Bounds on Li₃⁷⁺ (isosceles triangle with apex angle 120°, R = 0.5 bohr) carried over from other molecules

Two electrons move in the continuum around fixed nuclei: Li(1) and Li(3) are each a distance R from Li(2), at an angle of 120°, where R = 0.5. In atomic units Ĥ = h₁ + h₂ + 1/r₁₂, with h = −∇²/2 − 3/r_Li(1) − 3/r_Li(2) − 3/r_Li(3). Energies omit the nuclear repulsion, 2·9/0.5 + 9/0.866 ≈ 46.39. The point group is C2v, with Li(1) at (0, 0.43, −0.08), Li(2) at (0, 0, 0.17) and Li(3) at (0, −0.43, −0.08). How well do certified results for other charges and sizes bound the energy E of its lowest singlet and triplet, with no new integral?

Bounds are rounded outwards (lower ones down, upper ones up), with L/κ and its weighted sum rounded down and the cost of missing charge up. Percentages come from the printed numbers.

Let another molecule have the certified lower bound L, and fit on some of these centres when enlarged κ times. Scaling gives κT − ΣZ/r + 1/r₁₂ ≥ L/κ with its charges Z, where T is the kinetic energy. Averaging over equivalent placings shares those charges out. From a library of solved molecules of comparable charge and size, a linear program picks some, with weights w that use no more repulsion than Ĥ has (Σw ≤ 1), and leave a share t = 1 − Σwκ ≥ 0 of T. If charges totalling z are missing once w is rounded down, they and tT are bounded like a hydrogenic atom, which costs z²/t for singlets and 5z²/(8t) for triplets. Then E is at least Σ wL/κ less that cost. Each row names a molecule, its charges and the centres that it is put on, and κ is the first two centres' distance here over that in the molecule (rounded up if irrational).

singlets of diatomics | L | κ | Z at Li(1) | Z at Li(2) | L/κ | w
Li₂⁴⁺ (3, 3) on Li(1), Li(2) | −16.541 | 0.5/0.8 = 0.625 | 1.5 | 3 | −26.466 | 0.316
Be₂⁶⁺ (4, 4) on Li(1), Li(3) | −23.854 | 0.866025/1 ≈ 0.86603 | 4 | 0 | −27.545 | 0.402
C₂¹⁰⁺ (6, 6) on Li(1), Li(3) | −50.861 | 0.866025/0.8 ≈ 1.08254 | 6 | 0 | −46.984 | 0.024
OC¹²⁺ (8, 6) on Li(2), Li(1) | −103.824 | 0.5/0.3 = 5/3 | 3 | 8 | −62.295 | 0.256
weighted sum |  | 149743753/150000000 | 2.994 | 2.996 | −36.5115 | 0.998

With z = 2·0.006 + 0.004 and t = 256247/150000000, E ≥ −36.5115 − 0.1499 = −36.6614.

singlets of up to three centres | L | κ | Z at Li(1) | Z at Li(2) | L/κ | w
He₂H³⁺ (2, 1, 2) on Li(1), Li(2), Li(3) | −9.339 | 0.5/0.8 = 0.625 | 2 | 1 | −14.943 | 0.261
LiHe₂⁵⁺ (2, 3, 2) on Li(1), Li(2), Li(3) | −20.373 | 0.5/0.6 = 5/6 | 2 | 3 | −24.448 | 0.226
Be₃¹⁰⁺ (4, 4, 4) on Li(1), Li(2), Li(3) | −54.021 | 0.5/0.4 = 1.25 | 4 | 4 | −43.217 | 0.502
BLi⁶⁺ (5, 3) on Li(2), Li(1) | −44.056 | 0.5/0.25 = 2 | 1.5 | 5 | −22.028 | 0.01
weighted sum |  | 959/960 | 2.997 | 2.997 | −31.3406 | 0.999

With z = 2·0.003 + 0.003 and t = 1/960, E ≥ −31.3406 − 0.0778 = −31.4184. From above, the library's best singlet trial function for this shape, that of He₃⁴⁺ (2, 2, 2) on Li(1), Li(2), Li(3), with κ = 0.625, has T ≤ 5.368, 1/r₁₂ ≤ 1.286 and Σ1/r ≥ 2.872 at Li(1)/Li(3) and 4.001 at Li(2), so E ≤ 5.368/0.625² + (1.286 − 6·2.872 − 3·4.001)/0.625 ≤ −30.976.

triplets of diatomics | L | κ | Z at Li(1) | Z at Li(2) | L/κ | w
LiHe³⁺ (3, 2) on Li(2), Li(1) | −9.863 | 0.5/1 = 0.5 | 1 | 3 | −19.726 | 0.258
Be₂⁶⁺ (4, 4) on Li(1), Li(3) | −22.842 | 0.866025/1 ≈ 0.86603 | 4 | 0 | −26.376 | 0.437
C₂¹⁰⁺ (6, 6) on Li(1), Li(3) | −49.728 | 0.866025/0.8 ≈ 1.08254 | 6 | 0 | −45.937 | 0.026
OC¹²⁺ (8, 6) on Li(2), Li(1) | −83.909 | 0.5/0.3 = 5/3 | 3 | 8 | −50.346 | 0.278
weighted sum |  | 59936069/60000000 | 2.996 | 2.998 | −31.8062 | 0.999

With z = 2·0.004 + 0.002 and t = 63931/60000000, E ≥ −31.8062 − 0.0587 = −31.8649.

triplets of up to three centres | L | κ | Z at Li(1) | Z at Li(2) | L/κ | w
LiHe₂⁵⁺ (2, 3, 2) on Li(1), Li(2), Li(3) | −16.656 | 0.5/0.6 = 5/6 | 2 | 3 | −19.988 | 0.2
LiHe₂⁵⁺ (3, 2, 2) on Li(1), Li(2), Li(3) | −16.525 | 0.5/0.6 = 5/6 | 2.5 | 2 | −19.830 | 0.4
Be₃¹⁰⁺ (4, 4, 4) on Li(1), Li(2), Li(3) | −46.577 | 0.5/0.4 = 1.25 | 4 | 4 | −37.262 | 0.4
weighted sum |  | 1 | 3 | 3 | −26.8344 | 1

No charge is missing, so E ≥ −26.8344. From above, the library's best triplet trial function for this shape, that of He₃⁴⁺ (2, 2, 2) on Li(1), Li(2), Li(3), with κ = 0.625, has T ≤ 6.494, 1/r₁₂ ≤ 0.837 and Σ1/r ≥ 3.041 at Li(1)/Li(3) and 3.191 at Li(2), so E ≤ 6.494/0.625² + (0.837 − 6·3.041 − 3·3.191)/0.625 ≤ −26.546.

Solving this system directly shows the losses. In brackets is each bound's distance from the direct upper bound, relative to the ionization energy (the ion's ground energy, from a separate trial function, less this level's upper bound: −16.605 + 31.014 = 14.409 for ¹A₁, −16.605 + 26.587 = 9.982 for ³B₂):

spin | direct enclosure | direct, without electron repulsion | carried lower bounds | carried upper bound
singlet | [−31.0142387, −31.0142182] | −33.236 (15%) | −36.6614 (39%), −31.4184 (2.8%) | −30.976 (0.27%)
triplet | [−26.5878606, −26.5878348] | −27.960 (14%) | −31.8649 (53%), −26.8344 (2.5%) | −26.546 (0.42%)

The carried bounds alone put the triplet at least 4.1416 above the singlet.